Bounds on the magnetization curve of the mixed-spin (1, 1/2) Heisenberg antiferromagnet on the two-sublattice hyperhoneycomb lattice, J = (1, 1/2)

Spins 1 (A sites) and 1/2 (B sites) sit on the infinite hyperhoneycomb lattice (the three-coordinated net (10,3)-b). Its 3D cell has four sites (A1, A2, B1, B2), and B1(0,1,0) is B1 shifted by (0,1,0) cells. Each cell's six bonds form two symmetry classes:
class 1, J₁ = 1: A1–B2, A2–B1 (making dimers)
class 2, J₂ = 1/2: A1–B1, A1–B1(0,1,0), A2–B2(0,0,−1), A2–B2(1,0,−1) (making chains)
H = Σ J Sᵢ·Sⱼ − h Σ Sᶻᵢ counts each bond once, with ħ = 1. Bound the ground-state energy per site e at every h ≥ 0, and the field h* at which all spins become polarized.

Decimal bounds and ranges are rounded outwards (lower ends down, upper ends up). Gaps come from the rounded bounds.

Let c₁, c₂ be the mean of ⟨S·S⟩ over each class, and m that of ⟨Sᶻ⟩, which by site letter is m = (1/2)m(A) + (1/2)m(B). Then e = (1/2)c₁ + (1/2)c₂ − hm. A piece with total spin T has Tᶻ ≤ T, so any rising line under its levels, plotted against T, is an operator inequality in Tᶻ. Averaged over the piece's symmetry copies, it holds for these means in any state. S₁, S₂, … are a piece's spins as listed, and a sum of spins shares its letter with its quantum number.

The bond B2–A1 has levels −1, 1/2 at T = 1/2, 3/2, so c₁ ≥ max[−1, (3/2)m(A) + (3/2)m(B) − 7/4].
The bond B1–A1 likewise gives c₂ ≥ max[−1, (3/2)m(A) + (3/2)m(B) − 7/4].
(a) On the three-arm star {B1, A1, A2, A1(0,−1,0)}, K = S₂+S₃+S₄ and T = S₁+K give S₁·K = (1/2)T(T+1) − (1/2)K(K+1) − 3/8. Its lowest level for each T is −1, −3/2, −2, 3/2 at T = 1/2, 3/2, 5/2, 7/2, and Tᶻ averages to 3m(A) + m(B). So
  c₁ + 2c₂ ≥ max[−2, (21/2)m(A) + (7/2)m(B) − 43/4].

Minimizing e under these, with c₁ ≤ 1/2, c₂ ≤ 1/2, |m(A)| ≤ 1 and |m(B)| ≤ 1/2, gives a broken line:
h | optimal c₁, c₂ | optimal m(A), m(B) | e ≥
0 to 3/4 | −1, −1/2 | 0, 1/2 | −3/4 − (1/4)h
3/4 to 3 | −2/3, −2/3 | 2/9, 1/2 | −2/3 − (13/36)h
above 3 | 1/2, 1/2 | 1, 1/2 | 1/2 − (3/4)h
As e is concave in h, and its slope is at least −3/4, only the corners need proof, each by a positive combination of the inequalities:
  h = 0: e = (1/4)c₁ + (1/4)(c₁ + 2c₂) ≥ −1/4 − 1/2 = −3/4
  h = 3/4: e = (1/8)(2c₁ − 3m(A) − 3m(B)) + (1/4)(c₁ + 2c₂) ≥ −7/16 − 1/2 = −15/16
  h = 3: e = (1/4)(2c₁ − 3m(A) − 3m(B)) + (1/4)(2c₂ − 3m(A) − 3m(B)) ≥ −7/8 − 7/8 = −7/4

Trial states give upper bounds. In the cone state the spins have azimuth 0° at A1, 0° at A2, 180° at B1, 180° at B2 in every cell, and one polar angle θ. So e ≤ −(1/2) sin²θ + (1/2) cos²θ − (3/4)h cos θ, which is least at cos θ = (3/8)h, up to 1.
State 1 has A1 and A2 down and the rest up: c₁ = −1/2, c₂ = −1/2 and m = −1/4, so e ≤ −1/2 + (1/4)h.
State 2 has B1 and B2 down and the rest up: c₁ = −1/2, c₂ = −1/2 and m = 1/4, so e ≤ −1/2 − (1/4)h.
State 3 has all spins up: c₁ = 1/2, c₂ = 1/2 and m = 3/4, so e ≤ 1/2 − (3/4)h.

The pieces are added one at a time below. Gaps are relative to 0.500, the size of the trial energy at h = 0. The last column is what the inequalities allow once e is at most the trial energy, before that is rounded.
h | e ≥ from bonds | with (a) | e ≤ | gap | m over its saturated value
0 | −1.000 | −0.750 | −0.500 (state 1) | 50% | ≤ 0.56
0.5 | −1.125 | −0.875 | −0.625 (state 2) | 50% | ≤ 0.60
1 | −1.250 | −1.028 | −0.750 (state 2) | 56% | ≤ 0.67
1.5 | −1.375 | −1.209 | −0.875 (state 2) | 67% | 0.11 to 0.78
2 | −1.500 | −1.389 | −1.062 (cone) | 65% | 0.20 to 0.92
2.5 | −1.625 | −1.570 | −1.378 (cone) | 38% | 0.33 to 0.99

Above h = 3 the lower bound equals the polarized state's energy, so h* ≤ 3. The cone is lower than that state up to h = 8/3. Small tilts εu, with u = −1, −1, 2, 2 on A1, A2, B1, B2, do better. As Σ(uᵢ − uⱼ)² is 18 and 36 by class, they change a cell's energy by ε²/2 times hΣSᵢuᵢ² − ΣJSᵢSⱼ(uᵢ − uⱼ)² = 6h − 18, which is negative for h < 3. So h* = 3 exactly.